A one-dimensional cluster ABCD with contact forces

The real line holds one particle A of mass 1, one particle B of mass 2, one particle C of mass 3 and one particle D of mass 1. H = Σpᵢ²/2mᵢ + Σgᵢⱼδ(xᵢ − xⱼ) over six pairs (ħ = 1), where g(AB) = −2, g(AC) = −2, g(AD) = −1, g(BC) = 1, g(BD) = −4 and g(CD) = −2. Is ABCD stable, and where is the bottom E of its spectrum?

Decimal bounds, including those on the margin of stability, are rounded outwards (lower ones down, upper ones up). Percentages come from the printed bounds.

A pair of reduced mass μ has the cusp exp(−κ|x|), with κ = −μg: κ(AB) = 2 × 2/3 = 4/3, κ(AC) = 2 × 3/4 = 3/2, κ(AD) = 1 × 1/2 = 1/2, κ(BC) = −1 × 6/5 = −6/5, κ(BD) = 4 × 2/3 = 8/3 and κ(CD) = 2 × 3/4 = 3/2. So AB is bound at −½ × 4/3 × 2 = −4/3, AC is bound at −½ × 3/2 × 2 = −3/2, AD is bound at −½ × 1/2 × 1 = −1/4, BD is bound at −½ × 8/3 × 4 = −16/3 and CD is bound at −½ × 3/2 × 2 = −3/2.

Hall–Post: the internal kinetic energy is the sum of the pairs' relative ones with weights (mᵢ + mⱼ)/7, and each weight divides that pair's energy. Dropping the BC repulsion leaves E ≥ −(4/3)/(3/7) − (3/2)/(4/7) − (1/4)/(2/7) − (16/3)/(3/7) − (3/2)/(4/7) = −1561/72 ≥ −21.6806.

Barta: E is at least the least Hψ/ψ of any positive ψ. The product ψ of the six cusps cancels every δ, and decays in each gap at the rate a = Σκ of the pairs spanning it. With vᵢ = −∂ᵢ ln ψ/mᵢ, the twelve orderings up to reflection have
ordering | a | v | Hψ/ψ = −Σ½mv² | probability, rounded to sum to 1
ABCD | 10/3, 52/15, 14/3 | −10/3, −1/15, −2/5, 14/3 | −751/45 | 0.0419
ABDC | 10/3, 52/15, 9/5 | −10/3, −1/15, 5/3, 3/5 | −337/45 | 0.1087
ACBD | 10/3, 32/15, 14/3 | −10/3, 2/5, −19/15, 14/3 | −823/45 | 0.0682
ACDB | 10/3, 32/15, 14/5 | −10/3, 2/5, −2/3, 7/5 | −359/45 | 0.1136
ADBC | 10/3, 7, 9/5 | −10/3, −11/3, 13/5, 3/5 | −881/45 | 0.0539
ADCB | 10/3, 7, 14/5 | −10/3, −11/3, 7/5, 7/5 | −773/45 | 0.0346
BACD | 14/5, 52/15, 14/3 | −7/5, −2/3, −2/5, 14/3 | −599/45 | 0.0499
BADC | 14/5, 52/15, 9/5 | −7/5, −2/3, 5/3, 3/5 | −37/9 | 0.1294
BCAD | 14/5, 7, 14/3 | −7/5, −7/5, 7/3, 14/3 | −833/45 | 0.0247
BDAC | 14/5, 32/15, 9/5 | −7/5, 2/3, 1/3, 3/5 | −25/9 | 0.2104
CABD | 9/5, 32/15, 14/3 | −3/5, −1/3, −19/15, 14/3 | −589/45 | 0.1262
CBAD | 9/5, 7, 14/3 | −3/5, −13/5, 7/3, 14/3 | −941/45 | 0.0385
The least value, in CBAD, proves E ≥ −941/45 ≥ −20.9112. The probabilities go as 1/Πa, and averaging with their unrounded values gives E ≤ −10.0107.

The v need not be a gradient. Squaring ∂ᵢ + mᵢvᵢ proves E ≥ −max Σ½mv² whenever the separation speeds of two neighbours, before and after their exchange, add up to at least −2g: 4 for AB, 4 for AC, 2 for AD, −2 for BC, 8 for BD and 4 for CD. The optimum rounds to this, with v reversed and negated in mirror images.
ordering | v | Σ½mv²
ABCD | −2.74, 0.14, −0.51, 4.01 | 12.2036
ABDC | −3.43, −1.3, 1.89, 1.37 | 12.17385
ACBD | −2.76, 0.33, −1.02, 3.78 | 12.15675
ACDB | −3.29, −0.36, −0.68, 2.52 | 12.18805
ADBC | −2.77, −2.75, 2.06, 0.46 | 12.1787
ADCB | −2.89, −2.98, 1.34, 0.94 | 12.19325
BACD | −1.9, −0.78, 0.18, 4.06 | 12.2046
BADC | −2.67, −0.8, 1.44, 1.56 | 12.1361
BCAD | −0.87, −1.29, 1.75, 3.84 | 12.1571
BDAC | −2.88, 0.7, 0.46, 1.53 | 12.15655
CABD | −1.3, −0.39, −0.04, 4.38 | 12.20485
CBAD | −0.42, −2, 1.65, 3.63 | 12.2143
In ACBD, for instance, AC has 3.09 + 0.91 = 4 with CABD, CB has −1.35 − 0.65 = −2 with ABCD and BD has 4.8 + 3.2 = 8 with ACDB. Hence E ≥ −12.2143.

For an upper bound, let the rate in a gap depend freely on the two groups that it separates: a = 3.2 for A–BCD, 4.1 for B–ACD, 3 for C–ABD, 4.2 for D–ABC, 4.6 for AB–CD, 3.3 for AC–BD and 6.4 for AD–BC.
ordering | probability, rounded to sum to 1 | v | Σ½mv² | contacts Σga
ABCD | 0.0759 | −3.2, −0.7, 2/15, 4.2 | 14.46 | −6.4 + 4.6 − 8.4 = −10.2
ABDC | 0.1063 | −3.2, −0.7, 1.6, 1 | 8.390 | −6.4 − 18.4 − 6 = −30.8
ACBD | 0.1058 | −3.2, −1/30, −0.45, 4.2 | 14.14 | −6.4 + 3.3 − 16.8 = −19.9
ACDB | 0.1084 | −3.2, −1/30, −0.8, 2.05 | 9.644 | −6.4 − 6.6 − 16.4 = −29.4
ADBC | 0.0764 | −3.2, −3.2, 1.7, 1 | 14.63 | −3.2 − 25.6 + 3 = −25.8
ADCB | 0.0559 | −3.2, −3.2, 23/30, 2.05 | 15.32 | −3.2 − 12.8 + 4.1 = −11.9
BACD | 0.0592 | −2.05, −0.5, 2/15, 4.2 | 13.17 | −8.2 − 9.2 − 8.4 = −25.8
BADC | 0.0829 | −2.05, −0.5, 1.6, 1 | 7.108 | −8.2 − 4.6 − 6 = −18.8
BCAD | 0.0426 | −2.05, −23/30, 2.2, 4.2 | 16.32 | 4.1 − 12.8 − 4.2 = −12.9
BDAC | 0.1156 | −2.05, 0.8, 0.3, 1 | 6.068 | −16.4 − 3.3 − 6 = −25.7
CABD | 0.1128 | −1, −0.3, −0.45, 4.2 | 10.57 | −6 − 6.6 − 16.8 = −29.4
CBAD | 0.0582 | −1, −1.7, 2.2, 4.2 | 15.63 | 3 − 12.8 − 4.2 = −14
The unrounded entries give E ≤ −11.3420, and sums of 3, 8 and 24 such functions give −11.5145, −11.5749 and −11.6004 (0.67 s).

Against E ≤ −11.6004, relative gaps are 87% for Hall–Post, 80% for Barta and 5.0% for the unrounded v, whose bound is −12.1813 (10 ms). Dropping the BC repulsion lowers that to −13.502. Uncertified, the optimum's multipliers (and the trial state) give probability 0.098 (0.110) to ACDB, 0.130 (0.108) to ACBD and 0.092 (0.108) to CABD, the trial state's three likeliest orderings, while ⟨δ⟩ is 1.92 (1.90) for AB, 1.98 (1.93) for AC, 1.68 (1.63) for AD, 0.92 (1.35) for BC, 2.88 (2.83) for BD and 2.14 (1.95) for CD.

The same bound on the fragments gives thresholds of at least −7.9327 for C + ABD, at least −6.9709 for A + BCD, −41/6 for AC + BD, −4 for B + ACD, at least −2.9631 for D + ABC, −17/6 for AB + CD and −1/4 for AD + BC. So ABCD is stable, by at least 3.6677, or about 32% of |E|.